Kerr modes with hopping on an infinite decorated chain of three sites per cell

The a are boson annihilation operators, with no limit on the numbers n = a†a. H is the sum of h over all shifts of the site numbers by multiples of 3. Enclose the ground-state energy per cell, e₀, for
  (a) h = a₁†a₁ + a₂†a₂ − 2a₃†a₃ + a₁†²a₁² + 3a₂†²a₂² + a₃†²a₃² − (2a₃†a₁ + 3a₅†a₁ + 4a₃†a₂ + 3a₅†a₂ + 4a₄†a₃ + 8a₃² + h.c.)
  (b) h = 2a₁†a₁ + 6a₂†a₂ + 2a₃†a₃ + a₁†²a₁² + 2a₂†²a₂² + a₃†²a₃² − (a₃†a₁ + a₅†a₁ + 4a₁² + 3a₃†a₂ + a₅†a₂ + 4a₂² + a₄†a₃ + 4a₃² + h.c.)
  (c) h = −4a₁†a₁ + 4a₂†a₂ + 6a₃†a₃ + 3a₁†²a₁² + 2a₂†²a₂² + 2a₃†²a₃² − (4a₃†a₁ + 3a₅†a₁ + 6a₁² + 2a₃†a₂ + 4a₅†a₂ + 4a₂² + 2a₄†a₃ + 4a₃² + h.c.)
  (d) h = −2a₁†a₁ − 2a₂†a₂ + 2a₁†²a₁² + 3a₂†²a₂² + 3a₃†²a₃² − (3a₃†a₁ + 4a₅†a₁ + 4a₁² + 3a₃†a₂ + 4a₅†a₂ + 4a₄†a₃ + h.c.)

Bounds are rounded outwards (lower ones down, upper ones up). Percentages come from the rounded numbers as printed.

(a) With |A|² = A†A, put each term that changes the n's into a square:
  (1/3)|3a₁ − 2a₃|² = 3a₁†a₁ + (4/3)a₃†a₃ − (2a₃†a₁ + h.c.)
  (1/2)|2a₁ − 3a₅|² = 2a₁†a₁ + (9/2)a₅†a₅ − (3a₅†a₁ + h.c.)
  2|2a₂ − a₃|² = 8a₂†a₂ + 2a₃†a₃ − (4a₃†a₂ + h.c.)
  3|a₂ − a₅|² = 3a₂†a₂ + 3a₅†a₅ − (3a₅†a₂ + h.c.)
  (2/3)|2a₃ − 3a₄|² = (8/3)a₃†a₃ + 6a₄†a₄ − (4a₄†a₃ + h.c.)
  (2/3)|−12 + a₃²|² = 96 + (2/3)a₃†²a₃² − (8a₃² + h.c.)
Since a†²a² = n(n − 1), what is left, up to shifts, is −96 and a function of each whole number n:
  n₁(n₁ − 1) − 10n₁ ≥ −30, at n₁ = 5
  3n₂(n₂ − 1) − (35/2)n₂ ≥ −69/2, at n₂ = 3
  (1/3)n₃(n₃ − 1) − 8n₃ ≥ −52, at n₃ = 12
The squares are nonnegative, so adding all this gives e₀ ≥ −425/2 = −212.5.

For an upper bound, take coherent states with α = (2.2, 1.6, 3.4) in every cell, which replace each a and a† by its α. Then ⟨h⟩ = 4.84 + 2.56 − 2·11.56 + 23.4256 + 3·6.5536 + 133.6336 − 4·7.48 − 6·3.52 − 8·5.44 − 6·2.56 − 8·7.48 − 16·11.56 = −193.72.

Hence −212.5 ≤ e₀ ≤ −193.72, a gap of 9.7% of the trial energy's depth below the vacuum (at 0).

(b) Take
  |a₁ − a₃|² = a₁†a₁ + a₃†a₃ − (a₃†a₁ + h.c.)
  (1/12)|3a₁ − 4a₅|² = (3/4)a₁†a₁ + (4/3)a₅†a₅ − (a₅†a₁ + h.c.)
  (1/2)|3a₂ − 2a₃|² = (9/2)a₂†a₂ + 2a₃†a₃ − (3a₃†a₂ + h.c.)
  |a₂ − a₅|² = a₂†a₂ + a₅†a₅ − (a₅†a₂ + h.c.)
  |a₃ − a₄|² = a₃†a₃ + a₄†a₄ − (a₄†a₃ + h.c.)
  (2/9)|−9 + 2a₁²|² = 18 + (8/9)a₁†²a₁² − (4a₁² + h.c.)
  (2/5)|−5 + 2a₂²|² = 10 + (8/5)a₂†²a₂² − (4a₂² + h.c.)
  (4/5)|−5 + a₃²|² = 20 + (4/5)a₃†²a₃² − (4a₃² + h.c.)
What is left, up to shifts, is −48 and
  (1/9)n₁(n₁ − 1) − (3/4)n₁ ≥ −5/3, at n₁ = 4
  (2/5)n₂(n₂ − 1) − (11/6)n₂ ≥ −31/10, at n₂ = 3
  (1/5)n₃(n₃ − 1) − 2n₃ ≥ −6, at n₃ = 5
So e₀ ≥ −1763/30 ≥ −58.7667.

For an upper bound, take coherent states with α = (2.2, 1.6, 2.2) in every cell. Then ⟨h⟩ = 2·4.84 + 6·2.56 + 2·4.84 + 23.4256 + 2·6.5536 + 23.4256 − 2·4.84 − 2·3.52 − 8·4.84 − 6·3.52 − 2·2.56 − 8·2.56 − 2·4.84 − 8·4.84 = −55.8816.

Hence −58.7667 ≤ e₀ ≤ −55.8816, a gap of 5.2% of the trial energy's depth below the vacuum (at 0).

(c) Take
  (1/5)|4a₁ − 5a₃|² = (16/5)a₁†a₁ + 5a₃†a₃ − (4a₃†a₁ + h.c.)
  3|a₁ − a₅|² = 3a₁†a₁ + 3a₅†a₅ − (3a₅†a₁ + h.c.)
  2|a₂ − a₃|² = 2a₂†a₂ + 2a₃†a₃ − (2a₃†a₂ + h.c.)
  4|a₂ − a₅|² = 4a₂†a₂ + 4a₅†a₅ − (4a₅†a₂ + h.c.)
  2|a₃ − a₄|² = 2a₃†a₃ + 2a₄†a₄ − (2a₄†a₃ + h.c.)
  (3/2)|−4 + a₁²|² = 24 + (3/2)a₁†²a₁² − (6a₁² + h.c.)
  |−4 + a₂²|² = 16 + a₂†²a₂² − (4a₂² + h.c.)
  (4/3)|−3 + a₃²|² = 12 + (4/3)a₃†²a₃² − (4a₃² + h.c.)
What is left, up to shifts, is −52 and
  (3/2)n₁(n₁ − 1) − (61/5)n₁ ≥ −31, at n₁ = 5
  n₂(n₂ − 1) − 9n₂ ≥ −25, at n₂ = 5
  (2/3)n₃(n₃ − 1) − 3n₃ ≥ −5, at n₃ = 3
So e₀ ≥ −113.

For an upper bound, take coherent states with α = (2, 2, 1.5) in every cell. Then ⟨h⟩ = −4·4 + 4·4 + 6·2.25 + 3·16 + 2·16 + 2·5.0625 − 8·3 − 6·4 − 12·4 − 4·3 − 8·4 − 8·4 − 4·3 − 8·2.25 = −98.375.

Hence −113 ≤ e₀ ≤ −98.375, a gap of 15% of the trial energy's depth below the vacuum (at 0).

(d) Take
  (1/4)|3a₁ − 4a₃|² = (9/4)a₁†a₁ + 4a₃†a₃ − (3a₃†a₁ + h.c.)
  (1/5)|4a₁ − 5a₅|² = (16/5)a₁†a₁ + 5a₅†a₅ − (4a₅†a₁ + h.c.)
  3|a₂ − a₃|² = 3a₂†a₂ + 3a₃†a₃ − (3a₃†a₂ + h.c.)
  4|a₂ − a₅|² = 4a₂†a₂ + 4a₅†a₅ − (4a₅†a₂ + h.c.)
  (1/3)|4a₃ − 3a₄|² = (16/3)a₃†a₃ + 3a₄†a₄ − (4a₄†a₃ + h.c.)
  (2/9)|−9 + 2a₁²|² = 18 + (8/9)a₁†²a₁² − (4a₁² + h.c.)
What is left, up to shifts, is −18 and
  (10/9)n₁(n₁ − 1) − (209/20)n₁ ≥ −1081/36, at n₁ = 5
  3n₂(n₂ − 1) − 18n₂ ≥ −36, at n₂ = 3
  3n₃(n₃ − 1) − (37/3)n₃ ≥ −19, at n₃ = 3
So e₀ ≥ −3709/36 ≥ −103.0278.

For an upper bound, take coherent states with α = (2.2, 1.8, 1.4) in every cell. Then ⟨h⟩ = −2·4.84 − 2·3.24 + 2·23.4256 + 3·10.4976 + 3·3.8416 − 6·3.08 − 8·3.96 − 8·4.84 − 6·2.52 − 8·3.24 − 8·3.08 = −80.8512.

Hence −103.0278 ≤ e₀ ≤ −80.8512, a gap of 27% of the trial energy's depth below the vacuum (at 0).